Extended Bose–Hubbard model on the honeycomb lattice at fixed chemical potential: moment bootstrap

Each site of the infinite honeycomb lattice holds any number of bosons, n = b†b. A site has 3 neighbours.
H = −Σ_⟨ij⟩ (b_i†b_j + h.c.) + ½ Σ_⟨ij⟩ n_i n_j + (5/2) Σ n_i(n_i − 1) − (9/2) Σ n_i.
Bound e, the lowest energy per site over all particle numbers.

Bounds and proved ranges are rounded outwards (lower ends down, upper ends up). Gaps come from the rounded bounds.

For a first lower bound, dropping (b_i − b_j)†(b_i − b_j) ≥ 0 and n_i n_j ≥ 0 from every bond leaves (5/2)n(n − 1) − (15/2)n on each site. For n = 0, 1, 2, … this convex function starts 0, −15/2, −10, −15/2, 0, so e ≥ −10.

Trial states give the upper bounds −5.561 from a mean-field product with ⟨n⟩ = 1.38 and |⟨b⟩| = 1.08; −5.653 from a product of clusters of 4 sites.

The bootstrap works with the moments of a large periodic lattice's ground state, which stays a ground state when averaged over the space group, complex conjugation and the global phase. Let 1 be a neighbour of site 0, and average over the choices. Then
e = −(9/2)⟨n⟩ + (5/2)⟨b†²b²⟩ − 3⟨b₀†b₁⟩ + ¾⟨n₀n₁⟩.
Minimizing this under constraints that the ground state obeys gives a lower bound. For any operators O, the matrix ⟨O†O′⟩ is positive (positivity), and ⟨[H, O]⟩ = 0 (stationarity). As no O can lower the energy, the matrix G(O, O′) = ½⟨O†[H, O′] + O′†[H, O]⟩ is positive too (stability). For example,
G(b, b) = (9/2)⟨n⟩ − 5⟨b†²b²⟩ + 3⟨b₀†b₁⟩ − (3/2)⟨n₀n₁⟩
G(b†, b†) = −9/2 + 7⟨n⟩ + 5⟨b†²b²⟩ − 3⟨b₀†b₁⟩ + (3/2)⟨n₀n₁⟩
G(n, n) = 3⟨b₀†b₁⟩
G(b², b²) = 4⟨b†²b²⟩ − 10⟨b†³b³⟩ + 6⟨b₀†²b₀b₁⟩ − 3⟨b₀†²b₁†b₀²b₁⟩
G(b†b², b†b²) = −½⟨b†²b²⟩ − (21/2)⟨b†³b³⟩ − 5⟨b†⁴b⁴⟩ + 6⟨b₀†²b₀b₁⟩ − (3/2)⟨b₀†²b₁†b₀²b₁⟩ + 3⟨b₀†³b₀²b₁⟩ − (3/2)⟨b₀†³b₁†b₀³b₁⟩
G(b†², b†²) = −8 + 50⟨n⟩ + 56⟨b†²b²⟩ + 10⟨b†³b³⟩ − 12⟨b₀†b₁⟩ + 12⟨n₀n₁⟩ − 6⟨b₀†²b₀b₁⟩ + 3⟨b₀†²b₁†b₀²b₁⟩
G(b, b†b²) = −½⟨b†²b²⟩ − 5⟨b†³b³⟩ + 3⟨b₀†²b₀b₁⟩ − (3/2)⟨b₀†²b₁†b₀²b₁⟩

The first rung is positivity for the operators 1, b₀², b₀³, and b, b† and n on site 0 and its 3 neighbours. Later rungs add stationarity and stability, which grow with the moments in use, and these groups of operators with their adjoints (not counting any that the first rung has):
hops (24 operators): b_i†b_j, n_j on bonds with an end within one step
far (30 operators): b within three steps
two-step (18 operators): b_i†b_k for two-step paths that contain site 0
cubics (104 operators): b_i, n_i b_i, n_i b_j, b_i†b_j² on the hops' bonds
pairs (37 operators): b_i², b_i b_j there
quartics (55 operators): b_i†²b_i², b_i†²b_i b_j, n_i n_j there
integers: ⟨O†(n₀ − m)(n₀ − m − 1)O′⟩ is positive, for m = 0…3 and O of degree 2 or less
Each dual certificate is checked in interval arithmetic. Its residual is controlled by a priori bounds ⟨b†ᵏbᵏ⟩ ≤ 2.5, 3.8, 4.5, 4.4, … for k = 1, 2, …, which follow from G(bᵏ, bᵏ) ≥ 0.

Each row keeps the earlier constraints. Where there was a choice, the first column shows the gap that each candidate would leave, and the best was taken. Gaps to −5.653 are relative to the size of the best trial state's hopping energy, which is 3.53.
gap if added | added | moments | largest matrix | e ≥ | gap | seconds (other candidates excluded)
– | first rung | 7 | 5 | −7.693 | 58% | 0.03
– | stationarity and stability | 15 | 5 | −7.693 | 58% | 0.02
hops 12%, far 58%, two-step 33%, cubics 24%, pairs 58%, quartics 48%, integers 46% | hops | 159 | 29 | −6.094 | 12% | 0.1
far 12%, two-step 11%, cubics 8.4%, pairs 9.4%, quartics 7.6%, integers 12% | quartics | 390 | 84 | −5.922 | 7.6% | 0.5
far 7.6%, two-step 6.9%, cubics 6.7%, pairs 7.6%, integers 7.3% | cubics | 1637 | 84 | −5.890 | 6.7% | 7
far 6.4%, two-step 6.2%, pairs 6.7%, integers 6.6% | two-step | 1910 | 102 | −5.872 | 6.2% | 13
far 5.8%, pairs 6.2%, integers 6.1% | far | 2091 | 102 | −5.859 | 5.8% | 14
pairs 5.8%, integers 5.8% | integers | 2164 | 102 | −5.856 | 5.8% | 16
– | pairs | 2284 | 102 | −5.856 | 5.8% | 20
The last rung has 113 stationarity equations. Its gap is 8.4%* without quartics, 8.3% without stability, 7.3% without hops, 6.7% without cubics, 6.3% without two-step, 6.1% without far, 5.9% without stationarity and still 5.8% without integers or without pairs. An asterisk means that the solver stalled short of the optimum, and the entry is the best that was certified with those constraints or some of them.

Some optimal moments of the first and last rungs follow. They are uncertified, and quantities at an optimum use their unrounded values. Extremizing a moment on the last rung, with the energy held below the best trial state's, proves a range for it. A dash marks a first-rung moment that isn't in e, or a range that wasn't calculated.
moment | first rung | last rung | proved range
⟨n⟩ | 1.54 | 1.40 | 1.28 to 1.50
⟨b†²b²⟩ | 0.83 | 1.09 | 0.81 to 1.28
⟨b₀†b₁⟩ | 1.54 | 1.21 | 1.02 to 1.29
⟨n₀n₁⟩ | 2.367 | 1.847 | –
⟨b†³b³⟩ | – | 0.395 | –
At the last optimum, G(b, b†b²)² ≤ G(b, b) G(b†b², b†b²) reads 0.625² ≤ 1.75 × 1.96. The density is strictly between 1 and 2, which excludes a Mott insulator of integer filling. In all, −5.856 ≤ e ≤ −5.653. Fitted to the last rung's moments, the operator A ≈ b₀ + 0.64n₀b₀ − 0.57 Σ_j b_j + 0.066n₀ Σ_j b_j − 0.07 Σ_j n_j b_j has ⟨A†A⟩ = 0.011 before rounding, against 1.4 for its first term alone, so its square is a nearly tight constraint.

With stationarity, stability, hops, quartics and cubics added, at other chemical potentials:
coefficient of Σ n | e ≥ | trial state's e | ⟨n⟩
−2 | −2.88 | −2.67 | 0.85 to 1.12
−13/4 | −4.26 | −4.04 | 1.05 to 1.32
−23/4 | −7.77 | −7.51 | 1.46 to 1.71
−7 | −9.90 | −9.62 | 1.66 to 1.91